Sobolev-type inequalities for a Coulomb-plus-quartic potential in three dimensions

A particle in three dimensions has H = −∇² + V with V = 4r⁴ − 10/r (ħ²/2m = 1). E₀ is its lowest energy. Bound E₀ from below by integrals over the classically allowed region.

Bounds are rounded outwards (lower ones down, upper ones up), and integrals are rounded up. Gaps and percentages come from the rounded numbers as printed.

The ground state has no node, so work among radial states. Here ∇²ψ = ψ″ + 2ψ′/r, with weight r².

On the line, a well −v binds with energy at most κ², where κ^(2p − 1) = Cₚ∫vᵖ, C₁ = 1/2, C₂ = 3/16 and C₃ = 5/36 (Keller's sharp form of Sobolev's inequality). In the variable ln r, H ≥ μ says that the well r²(μ − V) binds with κ ≤ 1/2. V increases, so for μ = V(R) it is enough that Cₚ∫r^(2p − 1)(μ − V)ᵖ dr over (0, R) is at most (1/2)^(2p − 1).

With r = Rs, μ − V = a(1 − s⁴) + b(1/s − 1), where a = 4R⁴ and b = 10/R. Let Iₚ = ∫r^(2p − 1)(μ − V)ᵖ over (0, R).

I₁ = R²(a/3 + b/2) = 4R⁶/3 + 5R. At R = 0.195, with each term rounded up, that is at most 0.0001 + 0.975 = 0.9751, within the allowed 1, so E₀ ≥ 4·0.195⁴ − 10/0.195 > −51.277.

I₂ = R⁴(a²/12 + 11ab/84 + b²/12) = 4R¹²/3 + 110R⁷/21 + 25R²/3. At R = 0.275, with each term rounded up, that is at most 0.0001 + 0.0007 + 0.6303 = 0.6311, within the allowed 2/3, so E₀ ≥ 4·0.275⁴ − 10/0.275 > −36.341.

I₃ = R⁶(8a³/315 + 68a²b/1365 + ab²/24 + b³/60) = 512R¹⁸/315 + 2176R¹³/273 + 50R⁸/3 + 50R³/3. At R = 0.235, with each term rounded up, that is at most 0.0001 + 0.0001 + 0.0002 + 0.2163 = 0.2167, within the allowed 9/40, so E₀ ≥ 4·0.235⁴ − 10/0.235 > −42.541.

Upper bound. The mean energy of any trial state is at least E₀. The state ψ = e^(−ar) has ⟨rⁿ⁺¹⟩/⟨rⁿ⟩ = (n + 3)/(2a), and kinetic energy a². So ⟨H⟩ = a² + 90/a⁴ − 10a, which has a minimum near a = 5.05, and a = 5 gives E₀ ≤ 25 + 18/125 − 50 = −3107/125 = −24.856.

So −36.341 ≤ E₀ ≤ −24.856, a gap of 45% of the kinetic energy (25.5). Numerically (uncertified) E₀ ≈ −24.8662. On the same scale the lower bounds −51.277, −36.341 and −42.541 miss it by 104%, 45% and 69%, and the upper by 0.040%.